The spinless Salpeter equation for a particle of mass 5 in a harmonic trap with a Gaussian dimple

In the continuum in three dimensions (ħ = c = 1), H = √(p² + 25) + V(r), with V = r²/2 − 5e^(−8r²). Bound the lowest level E for ℓ = 0, 1 and 3. Gaps are relative to the kinetic energy, without the rest mass.

Bounds are rounded outwards (lower ones down, upper ones up). Gaps and other percentages come from the printed numbers.

Two local substitutes for the root give lower bounds. One is Herbst's inequality, which in the sector ℓ is |p| ≥ C/r with C = 2Γ(ℓ/2 + 1)²/Γ(ℓ/2 + ½)². It's applied after √(p² + 25) ≥ s|p| + 5√(1 − s²) for any s in [0, 1]. The other uses that the square root is operator monotone: for any φ(r), 25 + p² ≥ M = 25 + φ′ + (2ℓ + 2)φ/r − φ², so H ≥ V + √M if M ≥ 0. From above, the root lies below each tangent (25 + p² + μ²)/(2μ), which gives a Schrödinger operator, and Ritz's method can take it exactly in momentum space. All bounds are proved in interval arithmetic. Brackets show the gap to the best bound on the other side.

For ℓ = 0, where the kinetic energy is about 1.60 (uncertified):
- With C = 2/π and s = 0.58, V + 0.58C/r ≥ −1.791, with its minimum at r ≈ 0.18, and the mass adds about 4.073, so E ≥ 2.28 (114%).
- φ = 4.758r/(0.25 + r²) gives M = 25 + 14.274/(0.25 + r²) − 32.154564r²/(0.25 + r²)² and E ≥ 4.057 (3.3%), tightest at r ≈ 0.11 and 0.60.
- φ = 4.95r/(0.25 + r²) − 0.59r/(1 + r²) gives M = 25 + 14.85/(0.25 + r²) − 1.77/(1 + r²) − 34.4025r²/(0.25 + r²)² + 5.841r²/((1 + r²)(0.25 + r²)) + 0.8319r²/(1 + r²)² and E ≥ 4.066 (2.8%), tightest at r ≈ 0.21 and 0.53.
- The best φ solves a Klein–Gordon problem: a validated node count shows 25 + p² ≥ max(4.081 − V, 0)², so E ≥ 4.081 (1.8%).
- The nonrelativistic tangent μ = 5 adds 5 to the level of p²/10 + V, at most −0.5688, so E ≤ 4.432 (22%).
- The tangent μ = 6.6 adds about 5.1939 to the level of p²/13.2 + V, at most −0.9515, so E ≤ 4.243 (10%).
- The radial function e^(−4.6r) has ⟨V⟩ ≈ −2.4015 and ⟨p²⟩ = 21.16, so Jensen's inequality would put its kinetic term below 6.7942. Its momentum density, ∝ p²/(p² + 21.16)⁴, gives about 6.5621, so E ≤ 4.161 (5.0%).
- Polynomials of 4, 6 and 8 terms times e^(−10r) give E ≤ 4.12208, 4.11077 and 4.11058 (1.2 s).
So 4.081 ≤ E ≤ 4.11058, a gap of 1.8%. The last Ritz step gained 0.64% of that.

For ℓ = 1, where the kinetic energy is about 1.30 (uncertified):
- With C = π/2 and s = 0.72, V + 0.72C/r ≥ 1.378, with its minimum at r ≈ 0.31, and the mass adds about 3.470, so E ≥ 4.84 (69%).
- φ = 10.6/(2 + r) gives M = 25 + 42.4/(r(2 + r)) − 122.96/(2 + r)² and E ≥ 5.54 (15%), tightest at r ≈ 0.33 and 0.98.
- φ = 10.2/(2 + r) − 5e^(−10r) gives M = 25 + 40.8/(r(2 + r)) − 114.24/(2 + r)² − 20e^(−10r)/r + 50e^(−10r) + 102e^(−10r)/(2 + r) − 25e^(−20r) and E ≥ 5.58 (12%), tightest at r ≈ 0.32 and 0.98.
- The best φ gives E ≥ 5.724 (0.86%).
- The nonrelativistic tangent μ = 5 adds 5 to the level of p²/10 + V, at most 0.9104, so E ≤ 5.911 (14%).
- The tangent μ = 6.1 adds about 5.0992 to the level of p²/12.2 + V, at most 0.7209, so E ≤ 5.821 (7.5%).
- The radial function r e^(−4r) has ⟨V⟩ ≈ −0.5581 and ⟨p²⟩ = 16, so Jensen's inequality would put its kinetic term below 6.4032. Its momentum density, ∝ p⁴/(p² + 16)⁶, gives about 6.3032, so E ≤ 5.746 (1.7%).
- Polynomials of 4, 6 and 8 terms times r e^(−8r) give E ≤ 5.76011, 5.73566 and 5.73518 (1.4 s).
So 5.724 ≤ E ≤ 5.73518, a gap of 0.86%. The last Ritz step gained 4.3% of that.

For ℓ = 3, where the kinetic energy is about 1.02 (uncertified):
- With C = 9π/8 and s = 0.51, V + 0.51C/r ≥ 2.221, with its minimum at r ≈ 1.2, and the mass adds about 4.301, so E ≥ 6.52 (37%).
- φ = 4.1r/(0.2 + r) gives M = 25 + 36.9/(0.2 + r) − 4.1r/(0.2 + r)² − 16.81r²/(0.2 + r)² and E ≥ 6.71 (18%), tightest at r ≈ 1.4.
- φ = 5r/(0.2 + r) − 2r/(1 + r²) gives M = 25 + 45/(0.2 + r) − 18/(1 + r²) − 5r/(0.2 + r)² − 25r²/(0.2 + r)² + 20r²/((0.2 + r)(1 + r²)) and E ≥ 6.76 (13%), tightest at r ≈ 1.3.
- The best φ gives E ≥ 6.8941 (0.12%).
- The nonrelativistic tangent μ = 5 adds 5 to the level of p²/10 + V, at most 2.00660, so E ≤ 7.0066 (11%).
- The tangent μ = 6 adds about 5.08333 to the level of p²/12 + V, at most 1.82883, so E ≤ 6.9122 (1.8%).
- The radial function r³ e^(−3.6r) has ⟨V⟩ ≈ 0.83373 and ⟨p²⟩ = 12.96, so Jensen's inequality would put its kinetic term below 6.16117. Its momentum density, ∝ p⁸/(p² + 12.96)¹⁰, gives about 6.11984, so E ≤ 6.9536 (5.8%).
- Polynomials of 4, 6 and 8 terms times r³ e^(−5r) give E ≤ 6.897974, 6.895418 and 6.895349 (1.2 s).
So 6.8941 ≤ E ≤ 6.895349, a gap of 0.12%. The last Ritz step gained 5.5% of that.

The step from ℓ = 0 to ℓ = 1 is therefore between 1.613 and 1.655.